Seven quantum particles joined as a network of 7 bonds: bounds from springs

Seven distinguishable particles of mass 1, except that numbers 4 and 7 have mass 10, move in the three-dimensional continuum at zero total momentum. They are bonded along 13, 15, 16, 25, 34, 47, 67, and H = Σpᵢ²/2mᵢ + Σ_bonds v(r), with ħ = 1. Bound the ground-state energy E for v = −1/√r and v = r^(3/2).

Bounds are rounded outwards (lower ones down, upper ones up), and the constants in their formulas in the safe direction. Percentages come from the printed numbers.

If the kinetic energy is at least Σap², with each p conjugate to its bond, then E is at least the sum of the lowest levels e(a) of ap² + v. The naive split divides each particle's 1/2m equally among its bonds. Any springs kr²/2 on the bonds give a split that wastes nothing: if their ground state has ⟨r²⟩ = (3/2)D on a bond, then a = kD²/2 and p = Σₗ⟨rₗ·r⟩pₗ/⟨r²⟩ (optimized Hall–Post). In the tables D, a and e are rounded down in turn, and sums count each bond of a row. For k = 1 the normal modes' z = ω² solve (10z² − 23z + 5)(10z⁴ − 81z³ + 197z² − 153z + 25) = 0, and are 0.220, 0.243, 1.05, 2.06, 2.48, 4.35, so Σω = ΣD ≈ 7.082.
bonds | naive a | D | a
13, 16 | 1/6 + 1/4 = 5/12 | 1.167873 | 0.681963
15 | 1/6 + 1/4 = 5/12 | 1.246919 | 0.777403
25 | 1/2 + 1/4 = 3/4 | 1.353708 | 0.916262
34, 67 | 1/4 + 1/40 = 11/40 | 0.874272 | 0.382175
47 | 1/40 + 1/40 = 1/20 | 0.397298 | 0.078922

For v = −1/√r, scaling gives e(a) ≥ −0.438042/a^(1/3). The best springs obey k ∝ 1/D^(5/4), solved by iteration (0.06 s) and rounded.
bond | naive e | e at k = 1 | tuned k | D | a | e
13 (×2) | −0.5865 | −0.4977 | 0.048 | 5.0023 | 0.6005 | −0.5193
15 | −0.5865 | −0.4764 | 0.033 | 6.7637 | 0.7548 | −0.4812
25 | −0.4822 | −0.4510 | 0.025 | 8.4770 | 0.8982 | −0.4541
34 (×2) | −0.6737 | −0.6037 | 0.089 | 3.0620 | 0.4172 | −0.5863
47 | −1.1891 | −1.0213 | 1 | 0.4418 | 0.0975 | −0.9518
Summing over bonds gives E ≥ −4.7782 (naive), −4.1515 (k = 1) and −4.0983 (tuned k). Parabolas α + 0.621 kr²/2 that touch v lie above it, so envelope theory gives Σα + (3/2)Σω ≤ −5.6210 + 2.8535 × √0.621, and E ≤ −3.3723. A Gaussian with variances sD has ⟨H⟩ ≤ 0.71336/s − 4.5426/s^(1/4), so E ≤ −3.9781 at s = 0.538. Write it as exp(−ρ²/4s). Any function of this hyperradius ρ sees at most −0.15853∇² − 9.1911/√ρ in 18 dimensions, the operator that reproduces those terms, so E ≤ −3.9998.
Thus −4.0983 ≤ E ≤ −3.9998. Relative to the best upper bound, the three splits fall short by 19%, 3.8% and 2.5%, and the envelope misses by 16%. Tuning the springs closes 35% of the gap left at k = 1.

For v = r^(3/2), scaling gives e(a) ≥ 2.70809 a^(3/7). The best springs obey k ∝ 1/D^(1/4), solved by iteration (0.06 s) and rounded.
bond | naive e | e at k = 1 | tuned k | D | a | e
13 (×2) | 1.860 | 2.29835 | 0.74 | 1.346763 | 0.671095 | 2.28258
15 | 1.860 | 2.43106 | 0.73 | 1.458883 | 0.776843 | 2.43031
25 | 2.393 | 2.60846 | 0.71 | 1.605187 | 0.914701 | 2.60656
34 (×2) | 1.557 | 1.79321 | 0.8 | 0.982995 | 0.386511 | 1.80190
47 | 0.750 | 0.91208 | 1 | 0.406763 | 0.082728 | 0.93067
Summing over bonds gives E ≥ 11.837 (naive), 14.13472 (k = 1) and 14.13650 (tuned k). Parabolas α + 1.83 kr²/2 that touch v lie above it, so envelope theory gives Σα + (3/2)Σω ≤ 2.094 + 9.267 × √1.83, and E ≤ 14.631. A Gaussian with variances sD has ⟨H⟩ ≤ 2.31654/s + 16.6367 s^(3/4), so E ≤ 14.1481 at s = 0.382. Functions of its hyperradius see at most −0.514787∇² + 1.92351 ρ^(3/2) in 18 dimensions, so E ≤ 14.1455.
Thus 14.13650 ≤ E ≤ 14.1455. Relative to the best upper bound, the three splits fall short by 16%, 0.076% and 0.064%, and the envelope misses by 3.4%. Tuning the springs closes 17% of the gap left at k = 1.